Glauber dynamics of the Ising ferromagnet on the honeycomb bilayer

Every site of the honeycomb bilayer (each site has 3 in-plane bonds and 1 interlayer bond) has a spin + or −. A configuration's weight has a factor 6/5 per in-plane bond with equal spins and 4 per interlayer bond with equal spins. At rate 1 each site is redrawn given the rest. Bound the generator's least nonzero decay rate Δ, for all large periodic systems whose sides are multiples of 6 cells.

All bounds and ranges are rounded outwards (lower limits down, upper ones up). The percentage width comes from the printed bounds.

Dobrushin's bound. A one-site difference between two coupled copies heals at rate 1. It spreads to a neighbour no faster than its influence, the total variation by which it changes that neighbour's law. So Δ ≥ 1 − Σ influence. Throughout, outside neighbours are treated as independent, even if shared or adjacent, which only adds cases. A site's law, as one neighbour (the partner) changes, with one row for each value of its odds:
other neighbours | odds +:− without the partner | P(+) if the partner is +, − | influence (decimals rounded up)
in-plane bond:
in-plane ++, interlayer + | 144:25 | 864/989, 24/29 | 0.0461
in-plane ++, interlayer − | 9:25 | 54/179, 3/13 | 165/2327
in-plane +−, interlayer + | 4:1 | 24/29, 10/13 | 22/377
in-plane +−, interlayer − | 1:4 | 3/13, 5/29 | 22/377
in-plane −−, interlayer + | 25:9 | 10/13, 125/179 | 165/2327
in-plane −−, interlayer − | 25:144 | 5/29, 125/989 | 0.0461
interlayer bond:
in-plane +++ | 216:125 | 864/989, 54/179 | 0.5720
in-plane ++− | 6:5 | 24/29, 3/13 | 225/377
in-plane +−− | 5:6 | 10/13, 5/29 | 225/377
in-plane −−− | 125:216 | 125/179, 125/989 | 0.5720
With the largest influences rounded up, 1 − (3·0.071 + 1·225/377) gives Δ ≥ 0.190.

Pairs. Minus the generator is a sum H of projectors hₓ = 1 − (conditional average over site x), which commute unless adjacent, so H² ≥ H + Σ{h,h′} over bonds. Also {h,h′} ≥ −c(h + h′), with c the two sites' maximal correlation given the rest. The largest distinct values:
bond | their odds without each other | joint weights | c²
in-plane | 9:25, 9:25 | [[162,375], [375,1250]] | 61875²/(537·1625·537·1625) = 0.00503
interlayer | 6:5, 6:5 | [[72,15], [15,50]] | 3375²/(87·65·87·65) = 50625/142129
So the largest c on each bond equals the largest influence, and this gains nothing on Dobrushin.

The coefficient of h may depend on the other sites, which h leaves alone. An exact check shows {h,h′} + ah + a′h′ ≥ 0 with these a, listed by the site's odds without its partner, for partner +, −:
in-plane bond: 144:25 → 0.058, 0.045; 9:25 → 0.071, 0.071; 25:9 → 0.071, 0.071; 25:144 → 0.045, 0.058; 4:1 → 0.059, 0.059; 1:4 → 0.059, 0.059
interlayer bond: 216:125 → 0.601, 0.561; 6:5 → 0.613, 0.586; 125:216 → 0.561, 0.601; 5:6 → 0.586, 0.613
Over its bonds, a site's a add up, for example, to 3·0.058 + 0.601 = 0.775 amid in-plane +++, interlayer +; 3·0.071 + 0.561 = 0.774 amid in-plane +++, interlayer −; 0.045 + 2·0.059 + 0.613 = 0.776 amid in-plane ++−, interlayer +; 0.071 + 2·0.059 + 0.586 = 0.775 amid in-plane ++−, interlayer −; 0.071 + 2·0.059 + 0.586 = 0.775 amid in-plane +−−, interlayer +; 0.045 + 2·0.059 + 0.613 = 0.776 amid in-plane +−−, interlayer −; 3·0.071 + 0.561 = 0.774 amid in-plane −−−, interlayer +. The largest possible sum is 0.776, so Δ ≥ 0.224.

Clusters. A semidefinite program shares the products in H² among the bonds and the connected sets of k sites, so that each set's Σb{h,h′} + Σah is ≥ 0 for every boundary. Then Δ ≥ 1 − Σa, summed over the sets that contain a site.
k | shapes | boundary cases | Δ ≥ (each a constant) | Δ ≥ (each a depends on the neighbours) | unknowns in the latter | seconds
2 | 2 | 31 | 0.190 | 0.226 | 20 | 0.04
3 | 2 | 187 | 0.210 | 0.2312 | 81 | 0.3
4 | 6 | 1097 | 0.228 | 0.2352 | 207 | 11
Without the positive products of non-neighbours, k = 4 gives 0.2349.

Upper bound. Δ ≤ ⟨H²⟩/⟨H⟩ for any test function. Take Σεₓuₓ, with u = 1, −1 on +, − and ε of one sign. With dₓ = hₓuₓ, the ratio is 1 + 2Σ_bonds Re(ε*ε′)⟨dd′⟩/Σ_sites |ε|²⟨d²⟩. Each average lies between its extremes over all boundary conditions of a surrounding patch:
patch | ⟨d²⟩ | ⟨dd′⟩ in-plane | ⟨dd′⟩ interlayer | Δ ≤
8 sites (0.02 s) | 0.613 to 0.621 | −0.038 to −0.0334 | −0.367 to −0.361 | 0.258
10 sites (0.02 s) | 0.614 to 0.621 | −0.0366 to −0.0343 | −0.367 to −0.362 | 0.252
14 sites (0.04 s) | 0.615 to 0.62 | −0.0355 to −0.035 | −0.367 to −0.363 | 0.2452
20 sites (0.6 s) | 0.6182 to 0.6188 | −0.0355 to −0.0351 | −0.3655 to −0.365 | 0.2400
Per cell, the last is 1 + (−12·0.0351 − 4·0.365)/(4·0.6188). So 0.2352 ≤ Δ ≤ 0.2400, a width of 2.0% of the upper bound.